Bazley's bounds for two particles on a sphere, with Lorentzian repulsion

Two spin-½ fermions on the surface of a sphere in ℝ³ have H = −½(∇₁² + ∇₂²) + V, with V = 30/(1 + r²) along the chord r, for unit radius. E is the lowest level of symmetry ³Dᵉ, whose states are functions of r times x₁y₁ − x₂y₂.

Bounds are rounded outwards (lower ones down, upper ones up). Gaps come from the printed numbers.

Write the state as f(r) times the free state with orbital momenta 0 and 2. On f, H = 3 + K + V, and means ⟨…⟩ have the weight r³(4 − r²) on [0, 2]. Here Krᵏ = ¼k(k + 6) rᵏ − k(k + 2) rᵏ⁻², so Kr² = −8 + 4r² and Kr⁴ = −24r² + 10r⁴. ⟨Krᵏ⟩ = 0 gives ⟨r²⟩ = 2, ⟨r⁴⟩ = 24/5, ⟨r⁶⟩ = 64/5, ⟨r⁸⟩ = 256/7 and ⟨r¹⁰⟩ = 768/7.

K has eigenfunctions f₀ = 1, f₁ = 1 − (1/2)r² and f₂ = 1 − (5/4)r² + (5/16)r⁴, at 0, 4 and 10, and ⟨f₁²⟩ = ⟨1 − r² + (1/4)r⁴⟩ = 1 − 2 + 6/5 = 1/5 and ⟨f₂²⟩ = ⟨1 − (5/2)r² + (35/16)r⁴ − (25/32)r⁶ + (25/256)r⁸⟩ = 1 − 5 + 21/2 − 10 + 25/7 = 1/14. If P projects on the first n, Schwarz's inequality gives Bazley's V ≥ P(PV⁻¹P)⁻¹P. K plus this smaller operator is an n × n matrix with all other levels untouched, so its levels are lower bounds. V⁻¹ = (1 + r²)/30 needs
⟨f₀|1 + r²|f₀⟩ = ⟨1 + r²⟩ = 1 + 2 = 3
⟨f₀|1 + r²|f₁⟩ = ⟨1 + (1/2)r² − (1/2)r⁴⟩ = 1 + 1 − 12/5 = −2/5
⟨f₁|1 + r²|f₁⟩ = ⟨1 − (3/4)r⁴ + (1/4)r⁶⟩ = 1 − 18/5 + 16/5 = 3/5
⟨f₀|1 + r²|f₂⟩ = ⟨1 − (1/4)r² − (15/16)r⁴ + (5/16)r⁶⟩ = 1 − 1/2 − 9/2 + 4 = 0
⟨f₁|1 + r²|f₂⟩ = ⟨1 − (3/4)r² − (13/16)r⁴ + (25/32)r⁶ − (5/32)r⁸⟩ = 1 − 3/2 − 39/10 + 10 − 40/7 = −4/35
⟨f₂|1 + r²|f₂⟩ = ⟨1 − (3/2)r² − (5/16)r⁴ + (45/32)r⁶ − (175/256)r⁸ + (25/256)r¹⁰⟩ = 3/14.
Normalized, V⁻¹ ≈ [[0.1000, −0.02981, 0], [−0.02981, 0.1000, −0.03187], [0, −0.03187, 0.1000]], which is inverted before rounding.
n = 1 gives the level 30/3 ≈ 10.000, but f₁ stays at 4, so only E − 3 ≥ 4.
For n = 2, inverting and adding K gives [[10.9756, 3.2723], [3.2723, 14.9756]], with lowest eigenvalue 12.9756 − √(2² + 3.2723²) ≈ 9.141 < 10, so E − 3 ≥ 9.140.
For n = 3, inverting and adding K gives [[11.098, 3.683, 1.174], [3.683, 16.353, 3.937], [1.174, 3.937, 21.255]], with lowest eigenvalue 9.146 < 18, so E − 3 ≥ 9.145.

Rayleigh–Ritz in the same functions gives upper bounds. Here are the bounds on E − 3, with gaps relative to V's shift of this level, about 9.15.
n | lower | upper | gap
1 | 4.000 | 11.118 | 78%
2 | 9.140 | 9.210 | 0.77%
4 | 9.1455740 | 9.1455754 | 1.5×10⁻⁵%
8 | 9.14557481038 | 9.14557481043 | 5.5×10⁻¹⁰%
Altogether 12.14557481038 ≤ E ≤ 12.14557481043.